A spin glass with local fields on the simple cubic lattice, repeating every 27 sites

The infinite simple cubic lattice consists of the integer points (x, y, z), with metric R² = x² + y² + z². Spins σ = ±1 have H = −Σ J σσ′ − Σ η σ, with bonds on the pairs at R² = 1. The couplings have periods (3,0,0), (0,3,0) and (0,0,3). A cell's sites are a (0,0,0), b (1,0,0), c (2,0,0), d (0,1,0), e (1,1,0), f (2,1,0), g (0,2,0), h (1,2,0), i (2,2,0), j (0,0,1), k (1,0,1), l (2,0,1), m (0,1,1), n (1,1,1), o (2,1,1), p (0,2,1), q (1,2,1), r (2,2,1), s (0,0,2), t (1,0,2), u (2,0,2), v (0,1,2), w (1,1,2), x (2,1,2), y (0,2,2), z (1,2,2), A (2,2,2). Two letters name a bond, which may cross into the next cell. Unless listed, J = 1 and η = 0.

Sample 1: J = −1 on ac, bh, ci, gi, jp, kt, mn, nw, pq, st, sy, vw, wz; η = −1 on d, i, j, p, v, x, A; η = 1 on f, k, s, w; η = −2 on b, n; η = 2 on e, o, q, r, z.
Sample 2: J = −1 on df, no, or, pq, pr, rA, sv, tw, ux, uA, vy, zA; η = −1 on c, l, o, s; η = 1 on x; η = −2 on a, t, z; η = 2 on h, j.
Sample 3: J = −1 on ac, cf, en, gi, gp, ir, iA, jp, pq, sy, tw; η = −1 on p, y; η = 1 on z; η = −2 on j, u; η = 2 on e, h, A.
Sample 4: J = −1 on eh, fi, fx, gi, ir, mn, mo, rA, tu, tz, uA; η = −1 on r; η = 1 on o; η = −2 on c, h, j; η = 2 on a, b, t.

Bound each sample's ground-state energy per cell, E₀, over all configurations of the infinite lattice.

Per cell, E = −S + 2W, where S is the sum of the strengths |J| and |η|, and W is that sum over the broken (positive) terms. A loop with a negative product of J, or a path [a…b] with a negative product of J and its two end fields, must break one of these terms. If such loops and paths are weighted so that those through each term add to at most its strength, their total weight is at most W. Those tried here repeat no letter, paths have at most 6 terms, and loops must close in the infinite lattice.

Sample 1 has S = 106. Its shortest candidates have 3 terms ([be], [bk], [de], [df], [en], [fi], [fx], [ir], [jk], [jp], [js], [kn], [no], [nq], [ox], [pr], [rA], [sv], [wx], [wz], [zA]), and the best weights give W ≥ 11. Breaking be, wz, d, i, k, n, p, s, x, A in every cell (a single letter is a field) would pay for these, but gives agpj no break. Allowing up to 4, 5 terms (143, 555 candidates) gives 689/29, 24.
The certificate puts weight 1 on [be], [nq], [zA], klut, noxw, [rAxv]; 1/2 on [bk], [en], [fx], [ir], [kn], [pr], [wz], agpj, agys, abts, aclj, acfd, bhqk, bhzt, cirl, ciAu, denm, dewv, dfig, ehzw, ghqp, giAy, jknm, jlrp, pqzy, suAy, [bcf], [dmo], [ifo], [jmo], [jkq], [ofx], [svw], [stz], [dghe], [pyzq]. So E₀ ≥ −106 + 2·24 = −58.
Setting σ = +1 on the whole cell breaks ac, bh, ci, gi, jp, kt, mn, nw, pq, st, sy, vw, wz, b, d, i, j, n, p, v, x, A, so W = 24 and E₀ = −58. The shortest loops and paths proved 46% of W. A ground state can break terms with spare strength only at zero density, and here these are ab, ad, bc, cu, dv, ef, hi, js, lo, mp, mv, or, qr, su, sv, tw, ux, vy.

Sample 2 has S = 96. Its shortest candidates have 3 terms ([aj], [hz], [jl], [js], [ox]), and the best weights give W ≥ 4. Breaking hz, ox, j in every cell would pay for these, but gives advs no break. Allowing up to 4, 5, 6 terms (55, 160, 1007 candidates) gives 16, 16, 17.
The certificate puts weight 1 on [aj], [js], advs, bewt, cfxu, dfom, girp, hiAz, jkqp, klon, mpyv, suAy, [cbh], [hqz], [lro], [xvwz], nqrAxw. So E₀ ≥ −96 + 2·17 = −62.
Setting σ = +1 only on r breaks df, ir, lr, no, pq, qr, sv, tw, ux, uA, vy, zA, h, j, x, so W = 17 and E₀ = −62. The shortest loops and paths proved 24% of W.

Sample 3 has S = 94. Its shortest candidates have 3 terms ([jp], [uA], [yA], [yz]), and the best weights give W ≥ 3. Breaking jp, uA, y in every cell would pay for these, but gives agys no break. Allowing up to 4, 5, 6 terms (47, 122, 767 candidates) gives 55/4, 47/3, 16.
The certificate puts weight 1 on bcfe, hiAz, knwt, pqzy, [utz], [hbkj]; 1/2 on [jp], [uA], [yA], agys, aclj, cirl, dgpm, denm, dfig, ehqn, firo, jlrp, suAy, [hgy], [prA], [uxA], [edaj], agicus, acuxfd, ghqnmp. So E₀ ≥ −94 + 2·16 = −62.
Setting σ = −1 only on c, i, p breaks bc, cl, cu, en, fi, hi, mp, pr, py, sy, tw, j, u, y, so W = 16 and E₀ = −62. The shortest loops and paths proved 19% of W.

Sample 4 has S = 95. Its shortest candidates have 3 terms ([ac], [aj], [bc], [bh], [or]), and the best weights give W ≥ 5. Breaking ac, aj, bc, bh, or in every cell would pay for these, but gives cfxu no break. Allowing up to 4, 5, 6 terms (52, 125, 792 candidates) gives 148/9, 17, 18.
The certificate puts weight 1 on [aj], [ac], [bc], [or], cfxu, cirl, ehqn, giAy, jlom, klut, mnwv, qrAz, [bkj], [hbt], [hzwt], defihg, jpyzts, suAxvy. So E₀ ≥ −95 + 2·18 = −59.
Setting σ = +1 on the whole cell breaks eh, fi, fx, gi, ir, mn, mo, rA, tu, tz, uA, c, h, j, r, so W = 18 and E₀ = −59. The shortest loops and paths proved 28% of W. Strength is spare on ab, ad, ag, as, be, df, dm, dv, ew, fo, gp, kn, kq, mp, no, ox, pq, pr, sv, wx.

All this took 3 s.